Casimir bounds for a Heisenberg magnet on an infinite square tube

Site i has spin sᵢ and spin vector Sᵢ (ħ = 1). H is the sum of h over all shifts of the site numbers by multiples of 4. Enclose the ground-state energy per cell, e₀, for
  (a) h = 2S₁·S₂ + 2S₁·S₄ + S₁·S₅ + 2S₂·S₃ + S₂·S₆ + 2S₃·S₄ + 2S₃·S₇ + 2S₄·S₈, with all spins 3/2
  (b) h = S₁·S₂ + S₁·S₄ + 3S₁·S₅ + S₂·S₃ + 3S₂·S₆ + S₃·S₄ + 3S₃·S₇ + 3S₄·S₈, with all spins 3/2
  (c) h = S₁·S₂ + S₁·S₄ + 4S₁·S₅ + S₂·S₃ + 4S₂·S₆ + S₃·S₄ + 4S₃·S₇ + 4S₄·S₈, with all spins 3/2

(a) Giving each term its own lowest eigenvalue, e₀ ≥ −105/2. Larger blocks can do better, and the addition of angular momenta solves some of them. Translates of a term count as the same term.

If the spins of two groups of sites add up to p ≥ q, the scalar product of their spin vectors is at least −q(p + 1). Allowing stars (a site with some of its neighbours), write h as the sum of the left sides in
  (1/2)S₁·(S₂ + S₄) ≥ −(1/2)·(3/2)·4 = −3
  (1/2)S₅·(S₁ + S₆ + S₈ + S₉) ≥ −(1/2)·(3/2)·7 = −21/4
  (1/2)S₂·(S₁ + S₃) ≥ −3
  (1/2)S₆·(S₂ + S₅ + S₇ + S₁₀) ≥ −21/4
  S₇·(S₃ + S₆ + S₈ + S₁₁) ≥ −(3/2)·7 = −21/2
  S₈·(S₄ + S₅ + S₇ + S₁₂) ≥ −21/2
The shared terms add up: 1/2 + 1/2 + 1/2 + 1/2 = 2 for S₁·S₂; 1/2 + 1/2 + 1 = 2 for S₁·S₄, S₂·S₃; (1/2)·2 = 1 for S₁·S₅, S₂·S₆; 1·2 = 2 for S₃·S₇, S₄·S₈; 1 + 1 = 2 for S₃·S₄. So e₀ ≥ −75/2 = −37.5. Allowing bipartite blocks (two groups with every bond between them) gains nothing.

For an upper bound, take the state, repeated every eight sites, with
  S₁ᶻ = S₃ᶻ = S₆ᶻ = S₈ᶻ = −3/2, S₂ᶻ = S₄ᶻ = S₅ᶻ = S₇ᶻ = 3/2
A bond between separate factors of the state gives ⟨Sᵢᶻ⟩⟨Sⱼᶻ⟩. Two cells give e₀ ≤ [2·(−3/2)·(3/2) + 2·(−3/2)·(3/2) + (−3/2)·(3/2) + 2·(3/2)·(−3/2) + (3/2)·(−3/2) + 2·(−3/2)·(3/2) + 2·(−3/2)·(3/2) + 2·(3/2)·(−3/2) + 2·(3/2)·(−3/2) + 2·(3/2)·(−3/2) + (3/2)·(−3/2) + 2·(−3/2)·(3/2) + (−3/2)·(3/2) + 2·(3/2)·(−3/2) + 2·(3/2)·(−3/2) + 2·(−3/2)·(3/2)]/2 = −63/2 = −31.5.

Hence −37.5 ≤ e₀ ≤ −31.5, a gap of 19% of the trial energy's depth below the spectrum's mean (at 0).

(b) Term by term, e₀ ≥ −60.

Allowing stars, write h as the sum of the left sides in
  (1/2)S₅·(S₁ + S₉) ≥ −3
  S₅·(S₁ + S₆ + S₈ + S₉) ≥ −21/2
  (3/2)S₆·(S₂ + S₁₀) ≥ −(3/2)·(3/2)·4 = −9
  (1/2)S₇·(S₃ + S₁₁) ≥ −3
  S₇·(S₃ + S₆ + S₈ + S₁₁) ≥ −21/2
  (3/2)S₈·(S₄ + S₁₂) ≥ −9
Here (1/2)·2 + 1·2 = 3 for S₁·S₅, S₃·S₇; (3/2)·2 = 3 for S₂·S₆, S₄·S₈. So e₀ ≥ −45. Allowing bipartite blocks gains nothing.

For an upper bound, take the state, repeated every eight sites, with
  S₁ᶻ = S₃ᶻ = S₆ᶻ = S₈ᶻ = 3/2, S₂ᶻ = S₄ᶻ = S₅ᶻ = S₇ᶻ = −3/2
Two cells give e₀ ≤ [(3/2)·(−3/2) + (3/2)·(−3/2) + 3·(3/2)·(−3/2) + (−3/2)·(3/2) + 3·(−3/2)·(3/2) + (3/2)·(−3/2) + 3·(3/2)·(−3/2) + 3·(−3/2)·(3/2) + (−3/2)·(3/2) + (−3/2)·(3/2) + 3·(−3/2)·(3/2) + (3/2)·(−3/2) + 3·(3/2)·(−3/2) + (−3/2)·(3/2) + 3·(−3/2)·(3/2) + 3·(3/2)·(−3/2)]/2 = −36.

Hence −45 ≤ e₀ ≤ −36, a gap of 25% of the trial energy's depth below the spectrum's mean (at 0).

(c) Term by term, e₀ ≥ −75.

Allowing stars, write h as the sum of the left sides in
  S₅·(S₁ + S₉) ≥ −(3/2)·4 = −6
  S₅·(S₁ + S₆ + S₈ + S₉) ≥ −21/2
  2S₆·(S₂ + S₁₀) ≥ −2·(3/2)·4 = −12
  S₇·(S₃ + S₁₁) ≥ −6
  S₇·(S₃ + S₆ + S₈ + S₁₁) ≥ −21/2
  2S₈·(S₄ + S₁₂) ≥ −12
Here 1·2 + 1·2 = 4 for S₁·S₅, S₃·S₇; 2·2 = 4 for S₂·S₆, S₄·S₈. So e₀ ≥ −57. Allowing bipartite blocks gains nothing.

For an upper bound, take the state, repeated every eight sites, with
  S₁ᶻ = S₃ᶻ = S₆ᶻ = S₈ᶻ = 3/2, S₂ᶻ = S₄ᶻ = S₅ᶻ = S₇ᶻ = −3/2
Two cells give e₀ ≤ [(3/2)·(−3/2) + (3/2)·(−3/2) + 4·(3/2)·(−3/2) + (−3/2)·(3/2) + 4·(−3/2)·(3/2) + (3/2)·(−3/2) + 4·(3/2)·(−3/2) + 4·(−3/2)·(3/2) + (−3/2)·(3/2) + (−3/2)·(3/2) + 4·(−3/2)·(3/2) + (3/2)·(−3/2) + 4·(3/2)·(−3/2) + (−3/2)·(3/2) + 4·(−3/2)·(3/2) + 4·(3/2)·(−3/2)]/2 = −45.

Hence −57 ≤ e₀ ≤ −45, a gap of 27% of the trial energy's depth below the spectrum's mean (at 0).